Bounds on ground-state correlations in the Kondo lattice model on a branched chain with three sites per cell at n = 2/3

Spin-½ electrons move on an infinite one-dimensional lattice with sites A, B and C in each cell. Each site i also has a localized spin ½, labelled i′. Each cell's bonds, with the far end's cell offset in brackets, are of two types:
  α: A–C, B–C
  β: C–C(1)
Coordination numbers are 1 for A and B, and 4 for C.

  H = −Σ_bonds t T_ij + Σ_sites J_K S_i·S_i′,

with T_ij = Σ_σ (c†_iσ c_jσ + h.c.), n_i = n_i↑ + n_i↓ and S_i the spin at i. Here t = 1 and J_K = 4. There are n = 2/3 electrons per site, or 2 per cell, and e is the ground-state energy per site. What can be proved about ⟨S(C0)·S(C0′)⟩ and ⟨n(C0)⟩ and about other local means, in any ground state averaged over the translations and point symmetries of H? Sites are named by position, so B1 is site B of cell 1.

Bounds and proved ranges are rounded outwards (lower ends down, upper ends up), and a tiny safety margin can shift even round values. Percentages and ratios come from the printed numbers.

Averaging also over spin rotations changes none of the means bounded here. The state's expectation values (moments) have the given density, and obey four more kinds of constraint. Minimizing and maximizing a mean over all symmetric moments that do so is a semidefinite program, whose dual certifies the range.

Positivity: ⟨O†O⟩ ≥ 0 for every O on one bond, and for all linear combinations of the following. Operators are taken from windows: those of radius 0 and 1, counted in bonds, around the sites A0 B0 C0 C1 hold 4 and 8 sites. The largest supplies c_i; {b_i, S_i′ c_i}. That of radius 0 supplies S_i; {n_i, n_i², S_i S_i′}; c_i c_i; c†_i c_j; c_i c_j; ñ_i c_j; S_i c_j; c†_i c_j c_j; S_i S_j; c†_i c_j c_k; ñ_i c_l. Here a pair i, j is a bond; a triple i, j, k is any three connected sites; l is two bonds from i; ñ_i = n_i − 1; b_iσ = (2n_i,−σ − 1)c_iσ. Adjoints and all spin components are included, and an index may be primed. These involve 748 moments and give e ≥ −2.4104.

Energy: a ground state lies below every trial state. Uncorrelated sites, filled at random so as to minimize just the on-site terms, have energy −2. A Fermi sea among frozen local spins (hardly any net spin) gives e ≤ −1.3297. Matrix-product states of bond dimension 16 and 40 give e ≤ −2.3901 and −2.3915, the last with Sᶻ = 1/2 per cell. So the moments' energy is held below −2.3915.

Stationarity: ⟨[H, O]⟩ = 0 for every number-conserving O. A search among O of low degree gave 38 independent equations with no new moments, raising the bound to −2.4080. An example follows. We write S_ij = ½ c†_i σ c_j + h.c. (σ being the Pauli matrices).
O = Σ_σ c†_iσ c_jσ − h.c., with i = C0, j = A0, gives after merging equivalent terms
  −2⟨n(A0)⟩ + 2⟨n(C0)⟩ − ⟨T(A0,B0)⟩ − 2⟨T(A0,C1)⟩ − 4⟨S(A0′)·S(A0,C0)⟩ + 4⟨S(C0′)·S(A0,C0)⟩ = 0.
From the best trial state's unrounded means these terms are about −1.47, 1.06, 0.17, −0.10, 1.28 and −0.94, which cancel to two decimals. Without stationarity, the moments found at the lowest and highest ⟨S(C0)·S(C0′)⟩ make it 0.27 and −0.19.

Stability: the state is a ground state of H − μN for some chemical potential μ, so ⟨O†[H − μN, O]⟩ ≥ 0. This is imposed for linear combinations of one-site operators from the window of radius 0. Since μ is unknown, they have to conserve N. For Hermitian O it is the sum rule ⟨[O, [H, O]]⟩ ≥ 0, and with d_i = n_i↑ n_i↓ and X_ij = Σ_σ (c†_iσ c_jσ + h.c.) n_i,−σ:
  O = n(C0) gives 2⟨T(A0,C0)⟩ + 2⟨T(C0,C1)⟩ ≥ 0;
  O = d(C0) gives 2⟨X(C0,A0)⟩ + 2⟨X(C0,C1)⟩ ≥ 0;
  O = Sᶻ(C0) gives 0.5⟨T(A0,C0)⟩ − (8/3)⟨S(C0)·S(C0′)⟩ + 0.5⟨T(C0,C1)⟩ ≥ 0.

The table has the proved ranges as constraints are added, and then as some are weakened again.
constraints | ⟨S(C0)·S(C0′)⟩ | ⟨n(C0)⟩ | seconds
single bonds and energy | −0.695 to 0.008 | 0.152 to 1.141 | 0.2
positivity and energy | −0.482 to −0.230 | 0.389 to 0.712 | 5
+ stationarity | −0.439 to −0.267 | 0.449 to 0.647 | 5
+ stability | −0.439 to −0.267 | 0.449 to 0.647 | 5
all four, with the mean-field ceiling −1.3297 | −0.681 to −0.006 | 0.142 to 1.333 | 5
no energy ceiling | −0.681 to 0.001 | 0.123 to 1.369 | 5
no energy ceiling and no stability | −0.689 to 0.250 | 0.000 to 1.716 | 4
For ⟨S(C0)·S(C0′)⟩, stationarity narrows the range by 32%. With no ceiling it is 4.0 times as wide, and there stability cuts 27% of the range. For ⟨n(C0)⟩, stationarity narrows the range by 39%. With no ceiling it is 6.3 times as wide, and there stability cuts 27% of the range.

With all constraints, the proved ranges are these, beside uncertified values.
mean | bonds apart | proved range | best trial state | mean field
⟨n(C0)⟩ | 0 | 0.449 to 0.647 | 0.530 | 0.804
⟨n(A0)⟩ | 0 | 0.676 to 0.776 | 0.735 | 0.598
⟨d(C0)⟩ | 0 | 0.000 to 0.024 | 0.012 | 0.134
⟨d(A0)⟩ | 0 | 0.0017 to 0.0074 | 0.0028 | 0.0213
⟨T(C0,C1)⟩ | 1 | 0.245 to 0.512 | 0.347 | 0.628
⟨T(A0,C0)⟩ | 1 | 0.478 to 0.624 | 0.574 | 0.993
⟨S(C0)·S(C0′)⟩ | 0 | −0.439 to −0.267 | −0.335 | −0.083
⟨S(A0)·S(A0′)⟩ | 0 | −0.576 to −0.494 | −0.542 | −0.130
⟨S(A0′)·S(C0′)⟩ | 1 | −0.027 to 0.093 | 0.078 | −0.018
⟨S(C0)·S(C1)⟩ | 1 | −0.070 to 0.048 | −0.002 | −0.064
⟨S(A0)·S(C0)⟩ | 1 | −0.017 to 0.007 | −0.006 | −0.087
⟨S(C0′)·S(C1′)⟩ | 1 | −0.410 to 0.209 | 0.110 | −0.250
⟨S(A0′)·S(B0′)⟩ | 2 | −0.227 to 0.225 | −0.018 | −0.247
⟨n(C0) n(C1)⟩ | 1 | 0.107 to 0.432 | 0.253 | 0.598
⟨n(A0) n(C0)⟩ | 1 | 0.227 to 0.364 | 0.283 | 0.323
⟨n(A0) n(C1)⟩ | 2 | 0.283 to 0.524 | 0.389 | 0.479

The sign of the spin correlation is antiferromagnetic for ⟨S(C0)·S(C0′)⟩ and ⟨S(A0)·S(A0′)⟩, and left open for ⟨S(A0′)·S(C0′)⟩, ⟨S(C0)·S(C1)⟩, ⟨S(A0)·S(C0)⟩, ⟨S(C0′)·S(C1′)⟩ and ⟨S(A0′)·S(B0′)⟩. The ranges prove, for instance, ⟨n(A0)⟩ > ⟨n(C0)⟩ and ⟨S(C0)·S(C0′)⟩ > ⟨S(A0)·S(A0′)⟩. They exclude the mean-field value of 11 of these means. The energy itself is known to 4.2% of the 0.3915 gained over the uncorrelated sites: −2.4080 ≤ e ≤ −2.3915.